Bound states of a network with three attractive vertices and one lead

The wires are AB, AK, AN, BC, CD, DF, GH, HI, LM of length 1; BE, FG, HJ, JK, JL, MN of length 2. A half-infinite lead starts at A. A continuous ψ has the energy ∫ψ′² + Σαψ(vertex)², with α = −1 at K; α = −1/2 at A and F; α = 0 at B, E, H and J; α = 1 at D, G, I, L and N; α = 2 at C; α = 3 at M. Count the levels λ = −κ² below the continuum, and bound them.

Bounds on λ and κ are rounded outwards (lower ones down, upper ones up), and for the supersolution κ coth κℓ is rounded down and κ/sinh κℓ up. Percentages and factors come from the printed bounds, and are rounded up.

For given vertex values, named after the vertices, the least energy is approached with ψ linear on the wires and nearly constant on the leads:

5A²/2 + 5B²/2 + 4C² + 3D² + E²/2 + F² + 5G²/2 + 5H²/2 + 2I² + 3J²/2 + K²/2 + 5L²/2 + 9M²/2 + 5N²/2 − 2AB − 2AK − 2AN − 2BC − BE − 2CD − 2DF − FG − 2GH − 2HI − HJ − JK − JL − 2LM − MN
= (1/2)(E − B)² + 2(I − H/2)² + 2(B − A/2 − C/2)² + (7/2)(C − A/7 − 2D/7)² + (19/7)(D − A/19 − 7F/19)² + (12/19)(F − A/12 − 19G/24)² + (101/48)(G − 2A/101 − 48H/101)² + (154/101)(H − A/77 − 101J/308)² + (1/2)(K − 2A − J)² − (13/154)(A + 155J/13 + 154N/13)² + (1335/104)(J − 52L/1335 + 248N/267)² + (6623/2670)(L − 2670M/6623 + 1240N/6623)² + (54267/13246)(M − 1381N/18089)² + (57174/18089)N².

With one negative square, there is exactly one negative level.

Cutting every wire at its midpoint lowers all levels, and forcing ψ = 0 at a vertex's neighbours raises the lowest. Either way, each attractive vertex is left at the centre of a star, whose κ solves one equation.

vertex | cut star | pinned star
A | κ[1 + 3 tanh(κ/2)] = 1/2, κ ≤ 0.335 | unbound: Σ1/ℓ = 3 ≥ 1/2
F | κ[tanh(κ/2) + tanh(κ)] = 1/2, κ ≤ 0.602 | unbound: Σ1/ℓ = 3/2 ≥ 1/2
K | κ[tanh(κ/2) + tanh(κ)] = 1, κ ≤ 0.888 | unbound: Σ1/ℓ = 3/2 ≥ 1

So λ₁ ≥ −0.789. No pinned star binds, though the network does.

For given vertex values, the least energy plus κ²∫ψ² is a quadratic form. Its matrix Q has the diagonal α + κ×(leads) + Σκ coth κℓ and the off-diagonals −κ/sinh κℓ. At κ = 0.34, (κ coth κℓ, κ/sinh κℓ) is (1.038, 0.981) for ℓ = 1; (0.574, 0.464) for ℓ = 2. Rounded down and applied to (54, 27, 8, 5, 22, 7, 6, 11, 6, 36, 114, 8, 4, 21), Q gives

A: 2.954×54 − 0.981×(27 + 114 + 21) = 0.594
B: 2.650×27 − 0.981×(54 + 8) − 0.464×22 = 0.52
C: 4.076×8 − 0.981×(27 + 5) = 1.216
D: 3.076×5 − 0.981×(8 + 7) = 0.665
E: 0.574×22 − 0.464×27 = 0.1
F: 1.112×7 − 0.981×5 − 0.464×6 = 0.095
G: 2.612×6 − 0.464×7 − 0.981×11 = 1.633
H: 2.650×11 − 0.981×(6 + 6) − 0.464×36 = 0.674
I: 2.038×6 − 0.981×11 = 1.437
J: 1.722×36 − 0.464×(11 + 114 + 8) = 0.28
K: 0.612×114 − 0.981×54 − 0.464×36 = 0.09
L: 2.612×8 − 0.464×36 − 0.981×4 = 0.268
M: 4.612×4 − 0.981×8 − 0.464×21 = 0.856
N: 2.612×21 − 0.981×54 − 0.464×4 = 0.022

Such a positive vector with no negative row (a supersolution) makes Q positive semidefinite, so λ₁ ≥ −0.1156. In general Q has one negative pivot for each level below −κ². Take the pivots from A to N.

At κ = 0.334 they are 2.94, 2.32, 3.66, 2.81, 0.468, 0.766, 2.33, 2.23, 1.61, 1.59, 0.082, 2.25, 4.18, 0.026, and at 0.333 the negative one is N's −0.020, so −0.11156 ≤ λ₁ ≤ −0.11088.

Against that upper bound, κ² of the deepest cut star overstates the binding energy by at most a factor of 7.2, and the supersolution, with κ set just above the numerical ground state's, overstates it by at most 4.3%.

With R the inverse of the zero-energy form's matrix, changing one α by −1/Rᵥᵥ makes that form singular, and a level passes through zero.

vertex | α | Rᵥᵥ | the count becomes
A | −1/2 | −0.5215 | 0 for α ≥ about 1.42
B | 0 | 0.4008 | 2 for α < about −2.50
C | 2 | 0.3197 | 2 for α < about −1.13
D | 1 | 0.62675 | 2 for α < about −0.596
E | 0 | 2.4008 | 2 for α < about −0.417
F | −1/2 | 1.955 | 2 for α < about −1.01
G | 1 | 0.6257 | 2 for α < about −0.598
H | 0 | 0.6877 | 2 for α < about −1.45
I | 1 | 0.6719 | 2 for α < about −0.488
J | 0 | 0.3551 | 2 for α < about −2.82
K | −1 | −2.651 | 0 for α ≥ about −0.623
L | 1 | 0.4506 | 2 for α < about −1.22
M | 3 | 0.2459 | 2 for α < about −1.07
N | 1 | 0.3164 | 2 for α < about −2.16